Lehmann's bounds on three ¹A₁ levels of Li₂⁴⁺ beside two charges −1/2 (regular tetrahedron, R = 0.8 bohr)

Two electrons move in the continuum around fixed point charges: Li(1), Li(2), X(1) and X(2) form a regular tetrahedron of edge R, where R = 0.8. In atomic units Ĥ = h₁ + h₂ + 1/r₁₂, with h = −∇²/2 − 3/r_Li(1) − 3/r_Li(2) + (1/2)/r_X(1) + (1/2)/r_X(2). Energies omit the Coulomb energy among the centres, −4·(3/2)/0.8 + (1/4)/0.8 + 9/0.8 = 4.0625. The point group is C2v, with Li(1) at (0.40, 0, 0.08), Li(2) at (−0.40, 0, 0.08), X(1) at (0, −0.40, −0.48) and X(2) at (0, 0.40, −0.48). In the sector ¹A₁ (totally symmetric), the levels are E₀ ≤ E₁ ≤ …, with each multiplet counted once. Enclose the lowest few together.

Energy bounds are rounded outwards (lower ones and ρ down, upper ones up), and certified gaps are rounded up. Heights above E₀ and their percentages come from the printed bounds.

The states of h below −0.63 are counted by the eigenvalues above 1 of its Birman–Schwinger kernel. Expanding that in 2024 Sturmians, with a bound on the rest, shows that eigenvalue number 31 is at most 0.961, so there are only 30: 13×a₁ + 7×b₁ + 7×b₂ + 3×a₂. Gaussian orbitals |i⟩ approximate those, and 2×b₁ + a₂ + 3×a₁ + b₂ more allow for correlation. Bounds on their residuals prove h ≥ Σ eᵢ|i⟩⟨i| − 0.63(1 − P), where P projects on all 37. These are the main ones used below, with their radius about the centre of |charge|, their mean inverse distance from each kind of centre (which shows where they sit) and their e:

orbital | √⟨r²⟩ | ⟨1/r_Li(1)⟩ | ⟨1/r_X(1)⟩ | e
1a₁ | 0.590 | 2.31 | 1.27 | −7.831
1b₁ | 0.776 | 2.14 | 1.09 | −5.094
2a₁ | 1.35 | 0.97 | 0.84 | −2.715
3a₁ | 1.7 | 0.80 | 0.77 | −2.322
4a₁ | 2.0 | 0.65 | 0.62 | −1.511
5a₁ | 2.5 | 0.51 | 0.52 | −1.314
6a₁ | 3.0 | 0.47 | 0.44 | −1.271

Without repulsion a configuration has its bare energy, the sum of its e. A state with an electron outside P is only known to lie above −7.831 − 0.63 = −8.461, a ceiling on every bound from these orbitals. Bazley's projection restores part of the repulsion: by Cauchy–Schwarz, 1/r₁₂ is at least the operator that is (Q r₁₂ Q)⁻¹ on a set Q of configurations and 0 elsewhere, so that replacement lowers every level.

Alone in Q, a configuration is lifted by 1/⟨r₁₂⟩, which is less than its true ⟨1/r₁₂⟩, while the others stay at their bare energies. The lowest few are:

sector | configuration | bare | ⟨r₁₂⟩ | bare + 1/⟨r₁₂⟩ | ⟨1/r₁₂⟩
¹A₁ | (1a₁)² | −7.831 − 7.831 = −15.662 | 0.7438 | −14.32 | 1.78
¹A₁ | 1a₁ 2a₁ | −7.831 − 2.715 = −10.546 | 1.266 | −9.76 | 1.04
¹A₁ | (1b₁)² | −5.094 − 5.094 = −10.188 | 0.9720 | −9.16 | 1.48
¹A₁ | 1a₁ 3a₁ | −7.831 − 2.322 = −10.153 | 1.652 | −9.55 | 0.820
¹A₁ | 1a₁ 4a₁ | −7.831 − 1.511 = −9.342 | 1.942 | −8.83 | 0.653
¹A₁ | 1a₁ 5a₁ | −7.831 − 1.314 = −9.145 | 2.335 | −8.72 | 0.513
¹A₁ | 1a₁ 6a₁ | −7.831 − 1.271 = −9.102 | 2.795 | −8.74 | 0.488

That projection supplies a ρ ≤ Eₙ. Take the lowest n Ritz functions ψ of K correlated Gaussians, with upper bounds λ and residuals r = (Ĥ − λ)ψ. If their matrix of (Ĥ − x)(Ĥ − ρ) has k negative eigenvalues, then at least k levels lie between x and ρ, so Eₙ₋ₖ > x. That is Lehmann's bound. Even with half its kinetic energy, h is certified to stay above −12.6. So with T the electrons' kinetic energy and any s > 0, Ĥ + c ≥ (T + s)/2 for c = 25.2 + s/2. Dividing the product by Ĥ + c gives a weighted bound, in which (ρ + c)μ takes the place of ‖r‖² when x is near λ, for a certified μ ≥ 2⟨r|(T + s)⁻¹|r⟩. For comparison, "one by one" estimates the gap from applying that to single functions from the top down, each taking as its ρ the better of the result for the level above and Bazley's bound on it.

¹A₁ has 16·17/2 (a₁⊗a₁) + 9·10/2 (b₁⊗b₁) + 8·9/2 (b₂⊗b₂) + 4·5/2 (a₂⊗a₂) = 227 configurations. With Q made from the lowest orbitals:

orbitals | size of Q | E₀ ≥ | E₁ ≥ | E₂ ≥ | E₃ ≥
1 | 1 | −14.318 | −10.546 | −10.188 | −10.153
2 | 2 | −14.262 | −10.546 | −10.153 | −9.342
3 | 3 | −14.258 | −10.546 | −10.153 | −9.342
4 | 5 | −14.250 | −10.153 | −9.749 | −9.342
6 | 10 | −14.221 | −9.751 | −9.511 | −9.342
9 | 18 | −14.221 | −9.746 | −9.508 | −9.145
13 | 34 | −14.217 | −9.722 | −9.506 | −9.063
30 | 153 | −14.205 | −9.712 | −9.481 | −9.054
33 | 179 | −14.165 | −9.694 | −9.473 | −8.976
37 | 227 | −14.091 | −9.659 | −9.431 | −8.946

Take n = 3, ρ = −8.946, s = 5 and c = 27.7. In brackets is each Ritz value's gap to its weighted lower bound, with both rounded outwards:

K | λ₀ | λ₁ | λ₂ | seconds
6 | −13.732 (6.319) | −9.317 (9.527) | −9.200 (6.066) | 0.3
12 | −13.928 (0.597) | −9.529 (4.478) | −9.334 (3.723) | 0.7
24 | −13.978 (0.107) | −9.591 (1.541) | −9.381 (1.001) | 1.9
48 | −13.988 (0.028) | −9.613 (0.361) | −9.396 (0.423) | 6.6
96 | −13.9907 (0.0056) | −9.618 (0.058) | −9.400 (0.062) | 20
192 | −13.99121 (0.00087) | −9.619 (0.013) | −9.401 (0.016) | 80

At K = 192, the certified gaps compare with the estimates from the matrix's diagonal alone:

level | ‖r‖²/(ρ − λ) | unweighted gap | μ(ρ + c)/(ρ − λ) | weighted gap | one by one
E₀ | 1.69/5.04521 ≈ 0.33 | 0.36 | 0.000233·18.754/5.04521 ≈ 0.00087 | 0.00087 | 0.00097
E₁ | 1.32/0.673 ≈ 2.0 | 3.0 | 0.000453·18.754/0.673 ≈ 0.013 | 0.013 | 0.041
E₂ | 1.37/0.455 ≈ 3.0 | 2.1 | 0.000379·18.754/0.455 ≈ 0.016 | 0.016 | 0.016

level | leading configurations (uncertified) | best enclosure | height above E₀
E₀ | (1a₁)² 98% | [−13.99208, −13.99121] | —
E₁ | 1a₁ 2a₁ 89% | [−9.632, −9.619] | [4.35921, 4.37308] (±0.16%)
E₂ | 1a₁ 3a₁ 89% | [−9.417, −9.401] | [4.57421, 4.59108] (±0.18%)